Making a bootstrap see the offset charge of a Cooper-pair box with Josephson energy −3 cos φ − 0.25 cos 2φ

An island has H = 4(n − g)² + V in units of e²/2C, with V = −3 cos φ − 0.25 cos 2φ and offset charge g = 0.1. The phase has period 2π, and n = −i d/dφ counts Cooper pairs, with no cut-off. Bound the ground energy E₀.

Bounds, including those on ε and the shift, are rounded outwards (lower ones down, upper ones up). Gaps and percentages come from the printed numbers.

The charging energy is 4n² − 0.8n + 0.04. With u = exp(iφ), n − g has the same commutators as n, so squares alone can't prove more than the ground energy at g = 0. But charges are integers, which makes P = n(n − 1) nonnegative.

The bound that ignores the offset is min ε, where ε is the local energy of any exp F at g = 0. Take
  F = 0.63 cos φ − 0.02 cos 2φ
  ∂F = −0.63 sin φ + 0.04 sin 2φ
  ε = −0.797 − 0.3792 cos φ + 0.2238 cos 2φ − 0.1008 cos 3φ + 0.0032 cos 4φ
A sum of squares proves ε ≥ −1.051, so E₀ ≥ −1.051. On the charge states −1, 0, 1, 2,
  H = [4.84, −1.5, −0.125, 0; −1.5, 0.04, −1.5, −0.125; −0.125, −1.5, 3.24, −1.5; 0, −0.125, −1.5, 14.44],
and the vector (0.27, 1, 0.38, 0.05) gives E₀ ≤ −0.941.

Level L imposes ⟨O†O⟩ ≥ 0 on products of up to L of V's exponentials, or up to L − 1 and one charge, and ⟨O†PO⟩ ≥ 0 on products of up to L − 1. The duals are checked exactly. The gap is the distance to the best upper bound, relative to the shift E₀(g) − E₀(0) ≈ 0.0165.

L | free moments | lower bound without P | with P | gap | seconds
1 | 8 | −1.037 | −1.037 | 5.0 | 0.01
2 | 20 | −0.9716 | −0.9558 | 0.069 | 0.02
3 | 32 | −0.9711305 | −0.9546717 | 1.8×10⁻⁴ | 0.04
4 | 44 | −0.971129081 | −0.954668714 | 4.8×10⁻⁷ | 0.08

A trial state with |n| ≤ 30 gives E₀ ≤ −0.954668706. At g = 0, the last bound without P and a similar trial state put E₀(0) in [−0.971129081, −0.971129076], so the shift lies in [0.016460362, 0.016460375]. At level 2 the heaviest term with P is about 0.58 O†PO, with O ≈ 1 − 0.1u − 0.3u⁻¹, rounded to tenths and without any smaller terms.

kept at level 3 (selected cases) | lower bound | part of the full gain
no P | −0.97114 | 0%
only ⟨P⟩ ≥ 0 | −0.97114 | 0%
⟨O†PO⟩ with up to one exponential | −0.95506 | 97.7%
everything | −0.95468 | 100%

The last optimum without P has ⟨n⟩ = g and ⟨n(n − 1)⟩ = 0.089, so ⟨P⟩ ≥ 0 by itself doesn't exclude it.

As the offset varies:

g | E₀, from level 3 and a trial state
0.2 | [−0.9096800, −0.9096777]
0.3 | [−0.8497132, −0.8497130]
0.4 | [−0.7969676, −0.7969675]
0.5 | [−0.7756459, −0.7756458]